Onsager's bound for Pm

In atomic units and in the continuum, 61 electrons around a fixed charge 61 have H = Σ (pᵢ²/2 − 61/rᵢ) + Σ 1/rᵢⱼ, with 1830 pairs. Bound the lowest energy E.

Final and intermediate bounds are rounded outwards (lower ones down, upper ones up), with their coefficients rounded in the safe direction. Gaps and percentages come from the printed numbers.

1. Bare shells. The repulsion is positive and can be dropped. The levels −3721/(2n²), with 2n² places each, fill as 2, 8, 18, 32, 1, so E ≥ −(3721/2)·(2 + 8/4 + 18/9 + 32/16 + 1/25) ≥ −14959.

2. Screened shells. Let v = δ/(e^(δr) − 1). Lowering the centrifugal 1/r² to v² + δv makes −61v solvable (Eckart), with levels −(61/n − nδ/2)²/2 for all ℓ < n. Once n²δ ≥ 122 a level counts as 0, which is higher. Their filled sum is at least
S = −(61 − δ/2)² − 4(61/2 − δ)² − 9(61/3 − 3δ/2)² − 16(61/4 − 2δ)² = −14884 + 1830δ − 177δ²/2, if δ ≥ 4.88, which unbinds n = 5 and leaves 1 of the 61 at zero energy.
A cloud with potential Q(1/r − v) turns p²/2 − 61/r into Q/61 of the screened operator plus 1 − Q/61 of the bare one, and each is filled separately.

3. Onsager's inequality. The kernel (1 − e^(−μr))/r < 1/r is positive definite, and completing its square about a potential u(r)/r with u(0) = 0 gives Σ 1/rᵢⱼ ≥ Σ u(rᵢ)/rᵢ − ½∫(u′² + u″²/μ²)dr − 61μ/2. For u = Q(1 − rv) the integral term is Q²(δ + δ³/(5μ²))(15 − π²)/36, and (15 − π²)/36 < 1/7. The best μ/δ is near (4Q²/2135)^(1/3). Here and below, the rows show the best Q from a scan of integers, and a few others.
Q = 30, μ = 1.2δ: E ≥ (30/61)S − (31/61)·14959 − (900/7 + 900/(35·1.2²) + 61·1.2/2)δ ≥ −14923 + 716.9δ − 43.53δ², at least −11972 for δ = 8.2.
Q = 45, μ = 1.6δ: E ≥ (45/61)S − (16/61)·14959 − (2025/7 + 2025/(35·1.6²) + 61·1.6/2)δ ≥ −14904 + 989.3δ − 65.29δ², at least −11157 for δ = 7.6.
Q = 61, μ = 1.9δ: E ≥ S − (3721/7 + 3721/(35·1.9²) + 61·1.9/2)δ ≥ −14884 + 1211δ − 88.5δ², at least −10742 for δ = 6.8.

4. A trial state. For this bound, take the filling 1s² 2p⁶ 2s² 3d¹⁰ 3s² 3p⁶ 4f¹⁴ 4s² 4p⁶ 4d¹⁰ 5s¹, which needn't be the atom's own. Average over determinants and drop exchange. By Newton's theorem each pair repels by at most ⟨1/r⟩ of its later member, so each subshell sees a point charge Z* and can be hydrogenic. Within a nodeless one there is a further factor 1 − C(4n, 2n)/16ⁿ, at most 5/8 for 1s, 0.73 for 2p, 0.78 for 3d and 0.81 for 4f. Some combination of hydrogenic 1s, 2s, 3s, 4s and 5s is orthogonal to the 1s, 2s, 3s and 4s already chosen, and serves as 5s with energy at most −Z*²/50; likewise for 2s, 3s, 3p, 4s, 4p and 4d.
1s²: Z* = 61 − 5/16 = 60.6875, energy −2·60.6875²/2 ≤ −3682
2p⁶: Z* = 61 − 2 − 2.5·0.73 = 57.175, energy −6·57.175²/8 ≤ −2451
2s²: Z* = 61 − 8 − 0.5 = 52.5, energy −2·52.5²/8 ≤ −689
3d¹⁰: Z* = 61 − 10 − 4.5·0.78 = 47.49, energy −10·47.49²/18 ≤ −1252
3s²: Z* = 61 − 20 − 0.5 = 40.5, energy −2·40.5²/18 ≤ −182
3p⁶: Z* = 61 − 22 − 2.5 = 36.5, energy −6·36.5²/18 ≤ −444
4f¹⁴: Z* = 61 − 28 − 6.5·0.81 = 27.735, energy −14·27.735²/32 ≤ −336
4s²: Z* = 61 − 42 − 0.5 = 18.5, energy −2·18.5²/32 ≤ −21
4p⁶: Z* = 61 − 44 − 2.5 = 14.5, energy −6·14.5²/32 ≤ −39
4d¹⁰: Z* = 61 − 50 − 4.5 = 6.5, energy −10·6.5²/32 ≤ −13
5s¹: Z* = 61 − 60 = 1, energy −1²/50 = −0.02
The sum is −9109.02, and rounding up, E ≤ −9109.

Result: −10742 ≤ E ≤ −9109. Relative to the trial state's total binding, 9109, the gaps are 64.2% (no repulsion) and 17.9% (Onsager). Screening with Q = 61 closes 72.1% of the first gap.

Uncertified slack: at Q = 61 and δ = 6.8 the true one-particle levels are 1s² −1658.9, 2s² −280.8, 2p⁶ −277.1, 3s² −51.3, 3p⁶ −48.0, 3d¹⁰ −40.8, 4s² −1.4, with 31 left near zero. They sum to about −6343, against S ≈ −6532, so step 2 loses 189. A numerical mean field with exchange gives −9655, which is 546 below the trial bound. That leaves 898 of the gap 1633 to Onsager's step and that estimate's own error.

Second case. Onsager's bound for Tm⁸⁺. 61 electrons around a fixed charge 69 have H = Σ (pᵢ²/2 − 69/rᵢ) + Σ 1/rᵢⱼ, with 1830 pairs.

1. Bare shells. The levels −4761/(2n²), with 2n² places each, fill as 2, 8, 18, 32, 1, so E ≥ −(4761/2)·(2 + 8/4 + 18/9 + 32/16 + 1/25) ≥ −19140.

2. Screened shells. Their filled sum is at least
S = −(69 − δ/2)² − 4(69/2 − δ)² − 9(23 − 3δ/2)² − 16(69/4 − 2δ)² = −19044 + 2070δ − 177δ²/2, if δ ≥ 5.52, which unbinds n = 5 and leaves 1 of the 61 at zero energy.

3. Onsager's inequality. The kernel (1 − e^(−μr))/r < 1/r is positive definite, and completing its square about a potential u(r)/r with u(0) = 0 gives Σ 1/rᵢⱼ ≥ Σ u(rᵢ)/rᵢ − ½∫(u′² + u″²/μ²)dr − 61μ/2. The best μ/δ is near (4Q²/2135)^(1/3).
Q = 30, μ = 1.2δ: E ≥ (10/23)S − (13/23)·19140 − (900/7 + 900/(35·1.2²) + 61·1.2/2)δ ≥ −19100 + 716.9δ − 38.48δ², at least −15770 for δ = 9.3.
Q = 45, μ = 1.6δ: E ≥ (15/23)S − (8/23)·19140 − (2025/7 + 2025/(35·1.6²) + 61·1.6/2)δ ≥ −19080 + 989.3δ − 57.72δ², at least −14850 for δ = 8.6.
Q = 61, μ = 1.9δ: E ≥ (61/69)S − (8/69)·19140 − (3721/7 + 3721/(35·1.9²) + 61·1.9/2)δ ≥ −19060 + 1211δ − 78.24δ², at least −14380 for δ = 7.7.
Q = 68, μ = 2.1δ: E ≥ (68/69)S − (1/69)·19140 − (4624/7 + 4624/(35·2.1²) + 61·2.1/2)δ ≥ −19050 + 1285δ − 87.22δ², at least −14320 for δ = 7.4.

4. A trial state.
1s²: Z* = 69 − 5/16 = 68.6875, energy −2·68.6875²/2 ≤ −4717
2p⁶: Z* = 69 − 2 − 2.5·0.73 = 65.175, energy −6·65.175²/8 ≤ −3185
2s²: Z* = 69 − 8 − 0.5 = 60.5, energy −2·60.5²/8 ≤ −915
3d¹⁰: Z* = 69 − 10 − 4.5·0.78 = 55.49, energy −10·55.49²/18 ≤ −1710
3s²: Z* = 69 − 20 − 0.5 = 48.5, energy −2·48.5²/18 ≤ −261
3p⁶: Z* = 69 − 22 − 2.5 = 44.5, energy −6·44.5²/18 ≤ −660
4f¹⁴: Z* = 69 − 28 − 6.5·0.81 = 35.735, energy −14·35.735²/32 ≤ −558
4s²: Z* = 69 − 42 − 0.5 = 26.5, energy −2·26.5²/32 ≤ −43
4p⁶: Z* = 69 − 44 − 2.5 = 22.5, energy −6·22.5²/32 ≤ −94
4d¹⁰: Z* = 69 − 50 − 4.5 = 14.5, energy −10·14.5²/32 ≤ −65
5s¹: Z* = 69 − 60 = 9, energy −9²/50 ≤ −1.6
The sum is −12209.6, and rounding up, E ≤ −12200.

Result: −14320 ≤ E ≤ −12200. Relative to the trial state's total binding, 12200, the gaps are 56.9% (no repulsion) and 17.4% (Onsager). Screening with Q = 68 closes 69.5% of the first gap.

Uncertified slack: at Q = 68 and δ = 7.4 the true one-particle levels are 1s² −2136, 2s² −371, 2p⁶ −366, 3s² −74, 3p⁶ −70, 3d¹⁰ −61, 4s² −4.7, 4p⁶ −2.4, 5s² −0.21, 5p⁶ −0.11, 6s² −0.076, 4d¹⁰ −0.056, 6p⁵ −0.052. They sum to about −8414, against (68/69)S − (1/69)·19140 ≈ −8725, so step 2 loses 311. A numerical mean field with exchange gives −12922, which is 722 below the trial bound. That leaves 1087 of the gap 2120 to Onsager's step and that estimate's own error.